The Neumann gap of a polyomino of 25 squares

· · · · A · · · ·
· · · · B · · · ·
· · · · C · · · ·
· D E F G H I J K
· · L M N · O · ·
P Q R · S · · · ·
· · T U V · · · ·
W X Y · · · · · ·

With ∂ψ/∂n = 0 on the boundary of these 25 unit squares, the continuum −∇² has λ₁ = 0. Bound λ₂. Refine the bounds with high-order elements.

Bounds are rounded outwards (lower ones down, upper ones up). Widths come from the printed bounds.

Let m be the mean of ψ on a square. Over adjacent pairs, Σ(m − m′)² ≤ ∫|∇ψ|², and the variance within the squares is at most ∫|∇ψ|²/π². Adding the variances between and within them gives 1/λ₂ ≤ 1/a + 1/π², where a is the gap of the squares' graph Laplacian.

Dropping EL, FM and TU leaves a tree. Join every pair of squares by its path. By Cauchy–Schwarz, 25/a is at most the largest total length of the paths through one link.

link | smaller side | sizes | each side's summed distances to it | total length
GN | ABCDEFGHIJKO | 12, 13 | 25, 43 | 12×13 + 13×25 + 12×43 = 997
MN | LMPQRTWXY | 9, 16 | 28, 43 | 9×16 + 16×28 + 9×43 = 979
LM | LPQRTWXY | 8, 17 | 20, 59 | 8×17 + 17×20 + 8×59 = 948
LR | PQRTWXY | 7, 18 | 13, 76 | 7×18 + 18×13 + 7×76 = 892
GH | HIJKO | 5, 20 | 8, 68 | 5×20 + 20×8 + 5×68 = 600
RT | TWXY | 4, 21 | 6, 97 | 4×21 + 21×6 + 4×97 = 598
HI | IJKO | 4, 21 | 4, 88 | 4×21 + 21×4 + 4×88 = 520
TY | WXY | 3, 22 | 3, 118 | 3×22 + 22×3 + 3×118 = 486
CG | ABC | 3, 22 | 3, 75 | 3×22 + 22×3 + 3×75 = 357
FG | DEF | 3, 22 | 3, 75 | 3×22 + 22×3 + 3×75 = 357
NS | SUV | 3, 22 | 3, 74 | 3×22 + 22×3 + 3×74 = 354
XY | WX | 2, 23 | 1, 140 | 2×23 + 23×1 + 2×140 = 349
IJ | JK | 2, 23 | 1, 110 | 2×23 + 23×1 + 2×110 = 289
QR | PQ | 2, 23 | 1, 104 | 2×23 + 23×1 + 2×104 = 277
BC | AB | 2, 23 | 1, 97 | 2×23 + 23×1 + 2×97 = 263
EF | DE | 2, 23 | 1, 97 | 2×23 + 23×1 + 2×97 = 263
SV | UV | 2, 23 | 1, 96 | 2×23 + 23×1 + 2×96 = 261
WX | W | 1, 24 | 0, 163 | 24 + 163 = 187
JK | K | 1, 24 | 0, 133 | 24 + 133 = 157
PQ | P | 1, 24 | 0, 127 | 24 + 127 = 151
AB | A | 1, 24 | 0, 120 | 24 + 120 = 144
DE | D | 1, 24 | 0, 120 | 24 + 120 = 144
UV | U | 1, 24 | 0, 119 | 24 + 119 = 143
IO | O | 1, 24 | 0, 112 | 24 + 112 = 136

So a ≥ 25/997 and λ₂ ≥ 0.0250. The full Laplacian has the diagonal (1, 2, 2, 1, 3, 3, 4, 2, 3, 2, 1, 3, 3, 3, 1, 1, 2, 3, 2, 3, 2, 2, 1, 2, 2). With 0.0737 taken off it, the pivots are 0.926, 0.847, 0.745, 0.926, 1.85, 2.38, 2.17, 1.46, 2.24, 1.48, 0.251, 2.23, 1.63, 1.04, −0.221, 0.926, 0.847, 1.27, 1.77, 2.14, 1.46, 0.701, 0.926, 0.847, 0.0014. Only O's is negative, so a > 0.0737 and λ₂ ≥ 0.0731. From above, try a bilinear ψ with these corner values:

  ·   ·   ·   ·  10  10   ·   ·   ·   ·
  ·   ·   ·   ·   9   9   ·   ·   ·   ·
  ·   ·   ·   ·   8   8   ·   ·   ·   ·
  ·  −3  −3  −1   4   8  14  20  23  24
  ·  −3  −4  −2   1   5  16  19  23  24
−11 −10  −8  −5  −2  −2  19  18   ·   ·
−11 −10 −10 −10  −7  −6   ·   ·   ·   ·
−18 −17 −14 −12  −8  −7   ·   ·   ·   ·
−18 −17 −15 −14   ·   ·   ·   ·   ·   ·

Summed from A to Y, ∫|∇ψ|² = (6 + 6 + 64 + 4 + 30 + 124 + 150 + 460 + 132 + 76 + 6 + 112 + 108 + 190 + 28 + 6 + 16 + 96 + 124 + 64 + 88 + 12 + 6 + 40 + 28)/6 = 988/3, ∫ψ² = (3252 + 2604 + 1792 + 382 + 240 + 70 + 804 + 4384 + 10776 + 16294 + 19884 + 868 + 198 + 100 + 11674 + 3972 + 3256 + 2496 + 712 + 4792 + 3124 + 1770 + 11028 + 8950 + 6820)/36 = 60121/18 and ∫ψ = 3/2. Without its mean, ψ gives λ₂ ≤ 0.0987. On triangles of diameter h, Crouzeix–Raviart elements with Liu's correction, and conforming linear ones, give these lower and upper bounds:

h | edges | lower | upper | width/upper | time
1 | 173 | 0.0784 | 0.0995 | 21% | 9 ms
1/2 | 646 | 0.0842 | 0.0927 | 9.2% | 20 ms
1/4 | 2492 | 0.0866 | 0.0901 | 3.9% | 40 ms
1/8 | 9784 | 0.0876 | 0.0890 | 1.6% | 0.3 s (also bounding λ₃ to λ₆)

The finest mesh also proves λ₃ ≥ ρ = 0.171. For a normalized trial state u of energy Λ < ρ and a field σ with div σ = −Λu and σ·n = 0 on the walls, let η² = ∫|σ − ∇u|². Lehmann–Goerisch gives 1/λ₂ ≤ 1/Λ + ρη²/(Λ²(ρ − Λ)).

degree | triangles | η² | lower | upper Λ | width/upper | time
2 | 100 | 0.0028 | 0.0847 | 0.0903 | 6.2% | 20 ms
3 | 436, graded | 3.43×10⁻⁵ | 0.088268 | 0.0883394 | 0.081% | 40 ms
4 | 772, graded | 9.8×10⁻⁷ | 0.0883132 | 0.0883153 | 0.0024% | 0.1 s